Quantum free energy of a cubic–quartic well at T = 1/4

With ħ and Boltzmann's constant 1, H = p²/2 + V on the whole line, and V = (1/4)x⁴ + (1/2)x³ + (3/4)x². Bound F = −T ln Z, where Z = tr e^(−H/T).

Bounds are rounded outwards (lower ones down, upper ones up), and the gaps between them come from the printed numbers, unless stated otherwise.

Take a Gaussian state centred at −1/4 with variances 3/8 in x and 17/25 in p. By Wick, ⟨x⁴⟩ ≈ 0.5664, ⟨x³⟩ ≈ −0.29688 and ⟨x²⟩ ≈ 0.4375, so ⟨H⟩ ≈ 0.3400 + 0.1416 − 0.1484 + 0.3281 ≈ 0.6613. The variances' product is (n + ½)² = 51/200, and that Bose occupation n gives the entropy S = (n + 1)ln(n + 1) − n ln n ≈ 0.0314. Any state has ⟨H⟩ − TS ≥ F (Gibbs–Bogoliubov), so F ≤ 0.6535.

Oscillator states |n⟩ of frequency 11/8 about −1/4 have ⟨H⟩ ≈ 0.19835n² + 1.2268n + 0.65342, whose lowest values are 0.653, 2.079, 3.900, 6.119, 8.734. By Peierls's inequality their Boltzmann factors sum to at most Z, so all those with n ≤ 39 together give F ≤ 0.6526.

From below, V = (2/3)x² + (1/6)x − 1/36 + P with P = (1/4)(x² + x − 1/3)² ≥ 0. Dropping P lowers every level, and leaves a harmonic well with floor −11/288 at −1/8 and ω² = 4/3. The floor plus T ln(2 sinh(ω/2T)), about −0.03819 + 0.57487, gives F ≥ 0.5366.

Golden–Thompson, tr e^(A+B) ≤ tr e^A e^B, puts F above its classical value: Z ≤ √(T/2π) ∫e^(−V/T). The first factor is 0.199471, and interval arithmetic puts the integral at most 1.0309, so F ≥ 0.3954. Keeping ω²(x + 1/6)²/2 with the kinetic energy, for ω = 4/3, Mehler's kernel gives Z ≤ √(ω/(2π sinh(ω/T))) ∫exp((κ(x + 1/6)² − V)/T) with κ = ω²/2 − Tω tanh(ω/2T) ≈ 0.5588. The first factor is 0.04527, and with κ unrounded the integral is at most 1.8795, so F ≥ 0.6160.

Jensen's inequality for paths about their centroid (Feynman–Hibbs) smears V with variance 1/(12T) = 1/3 into (1/4)x⁴ + (1/2)x³ + (5/4)x² + (1/2)x + 1/3. The same formula then bounds Z from below, with an integral of at least 0.2835653, so F ≤ 0.7181. Binding paths to their centroid with frequency ω = 7/5 (Feynman–Kleinert) cuts the variance to v = (T/ω²)(u coth u − 1) ≈ 0.23224, where u = ω/2T, and adds T ln(sinh u/u) − ω²v/2 ≈ 0.0408. The potential is then about 0.25x⁴ + 0.5x³ + 1.098x² + 0.3484x + 0.2554. Unrounded, it gives an integral of at least 0.37195, so F ≤ 0.6503.

Another split, picked for its gap in a larger basis, is V = (3/2)x² + x − 1 + P with P = (1/4)(x² + x − 2)². Now keep P, and let Π project on the harmonic well's lowest states. The levels of ΠHΠ bound F from above. Replacing P by the smaller PΠ(ΠPΠ)⁻¹ΠP (Bazley–Fox) bounds it from below, and changes only finitely many harmonic levels, so the rest sum exactly. Gaps are relative to the estimated mean energy above V's minimum, Δ ≈ 0.652.
states | F ≥ | F ≤ | gap/Δ | time
2 | 0.641 | 0.672 | 4.8% | <0.01 s
4 | 0.6451 | 0.6472 | 0.32% | <0.01 s
6 | 0.645428 | 0.645502 | 0.011% | <0.01 s
8 | 0.645431 | 0.645452 | 0.0032% | <0.01 s
12 | 0.6454338 | 0.6454340 | 3.1×10⁻⁵% | <0.01 s
With 8 states the first levels lie in [0.6464, 0.6465], [2.0201, 2.0204], [3.6434, 3.6443], [5.456, 5.464], [7.42, 7.47]. With the first split, 12 states would leave an unrounded gap of 0.00058% of Δ.

These are the bounds on F over a range of temperatures, with each simple method's parameters chosen anew.
T | harmonic: F ≥ | classical: F ≥ | Mehler: F ≥ | 12 states | Gaussian: F ≤ | Peierls: F ≤ | Hibbs: F ≤ | Kleinert: F ≤
1 | 0.181 | 0.274 | 0.357 | [0.374, 0.375] | 0.399 | 0.395 | 0.378 | 0.376
1/2 | 0.483 | 0.457 | 0.592 | [0.614, 0.615] | 0.625 | 0.624 | 0.629 | 0.617
1/4 | 0.536 | 0.395 | 0.616 | [0.645, 0.646] | 0.654 | 0.653 | 0.719 | 0.651
1/8 | 0.539 | 0.283 | 0.604 | [0.646, 0.647] | 0.655 | 0.654 | 1.006 | 0.653
1/16 | 0.539 | 0.185 | 0.591 | [0.646, 0.647] | 0.655 | 0.654 | 2.170 | 0.653